11 repelling beads joined by 10 springs into a tree

Classical beads a to k move in three dimensions. Each of the springs ab, bc, cd, de, dh, dk, ef, eg, hi, hj has the energy r²/2, and each of the 55 pairs of beads adds 1/r, r being their distance. Springs can cross. Enclose the lowest energy E₀.

Bounds are rounded outwards (lower ones down, upper ones up), the best c down, and energies in other dimensions up. Unless stated otherwise, gaps come from the printed bounds.

For any w > 0, 1/r ≥ m(w) − wr²/2 with m = (3/2)w^(1/3), and equality at w = 1/r³. Giving each pair a weight w leaves Σ m(w) plus a quadratic form in the positions, with the matrix Ω = L − L(w), where L is the springs' graph Laplacian and L(w) that of the weights. So Ω ⪰ 0 proves E₀ ≥ Σ m(w).

Equal weights. The degrees are 1, 2, 2, 4, 3, 1, 1, 3, 1, 1, 1, and det(λ − L) = λ(λ − 1)²(λ² − 4λ + 1)(λ⁶ − 14λ⁵ + 72λ⁴ − 170λ³ + 186λ² − 84λ + 11). Its lowest nonzero root, 0.21483, must cover the eigenvalue 11w of L(w), so w = 0.01953 and E₀ ≥ 22.21.

Paths. There are 10, 14, 16, 11, 4 pairs at graph distances D = 1, 2, 3, 4, 5. Try w = c/D³. By Cauchy–Schwarz a pair's r² is at most D times the sum of r² along a shortest path, so it loads each spring there by c/D², shared equally among such paths. The loads, divided by c, are
de dh: 1 + 5/4 + 9/9 + 7/16 + 2/25 = 3.7675
cd: 1 + 4/4 + 8/9 + 7/16 + 4/25 = 3.4864
bc: 1 + 2/4 + 4/9 + 7/16 + 4/25 = 2.5419
dk: 1 + 3/4 + 5/9 + 1/16 = 2.3681
ef eg hi hj: 1 + 2/4 + 3/9 + 3/16 + 1/25 = 2.0608
ab: 1 + 1/4 + 1/9 + 3/16 + 4/25 = 1.7086
Loads up to 1 keep Ω ⪰ 0, so c ≈ 0.2654. The unrounded c gives m ≈ 0.9640, 0.4820, 0.3213, 0.2410, 0.1928 and E₀ ≥ 24.95. Testing Ω directly allows c = 0.3818, for 28.16.

Free weights. E is convex in the Gram matrix of the beads, so its minimum in 10 dimensions is easy to find, and its unrounded distances give the best w, here rounded down.
pairs | D | r | w | m | r in 3D
ab | 1 | 1.165 | 0.631 | 1.2866 | 1.17
bc | 1 | 1.387 | 0.375 | 1.0817 | 1.39
cd | 1 | 1.653 | 0.221 | 0.9069 | 1.65
de dh | 1 | 1.752 | 0.185 | 0.8547 | 1.76
dk | 1 | 1.268 | 0.49 | 1.1826 | 1.26
ef eg hi hj | 1 | 1.262 | 0.497 | 1.1882 | 1.26–1.27
ac | 2 | 2.552 | 0.0601 | 0.5876 | 2.55
bd | 2 | 3.039 | 0.0356 | 0.4934 | 3.04
ce ch | 2 | 2.884 | 0.0416 | 0.5197 | 2.90
ck | 2 | 2.226 | 0.0907 | 0.6739 | 2.19
df dg di dj | 2 | 2.796 | 0.0457 | 0.5363 | 2.81
eh | 2 | 3.013 | 0.0365 | 0.4976 | 3.02
ek hk | 2 | 2.360 | 0.076 | 0.6354 | 2.37
fg ij | 2 | 1.768 | 0.18 | 0.8469 | 1.74
ad | 3 | 4.204 | 0.0134 | 0.3563 | 4.21
be bh | 3 | 4.120 | 0.0142 | 0.3632 | 4.14
bk | 3 | 3.443 | 0.0245 | 0.4357 | 3.40
cf cg ci cj | 3 | 3.792 | 0.0183 | 0.3953 | 3.69–3.93
ei ej fh gh | 3 | 3.918 | 0.0166 | 0.3826 | 3.84–4.01
fk gk ik jk | 3 | 3.277 | 0.0284 | 0.4576 | 2.96–3.60
ae ah | 4 | 5.219 | 0.00703 | 0.2873 | 5.23
ak | 4 | 4.539 | 0.0106 | 0.3295 | 4.49
bf bg bi bj | 4 | 4.915 | 0.00842 | 0.3052 | 4.77–5.10
fi fj gi gj | 4 | 4.734 | 0.00942 | 0.3168 | 4.37–4.90
af ag ai aj | 5 | 5.947 | 0.00475 | 0.2521 | 5.79–6.15
Ω has the diagonal 0.252, 0.872, 1.097, 2.687, 1.612, 0.182, 0.182, 1.612, 0.182, 0.182, 0.119, and exact elimination finds only the positive pivots 0.252, 0.331, 0.212, 0.413, 0.823, 0.002, 0.002, 0.03, 0.001, 0.0003. So E₀ ≥ 30.182. Weights of 14 digits (0.01 s) give 30.199, and with the best of 150 descents in 3D,
30.199 ≤ E₀ ≤ 30.226.

Relative to the upper bound, the gap is 27% with equal weights, 17% with paths, 6.8% with the best c and 0.089% with free weights. The relaxed optimum spans 5 dimensions (numerically), with Σx² = 36.3, 25.4, 2.77, 1.56, 1.56 along its principal axes. The trial has Σx² = 36.7, 25.6, 5.60. Of the gap, from unrounded values, 0.6% is the quadratic form Ω, and the tangents lose 99.4%, led by the rows of fk (67.8%), fi (10.6%) and cf (6.2%). The best energies found in 1D (40.173) and in 2D (30.547) obey the same bound.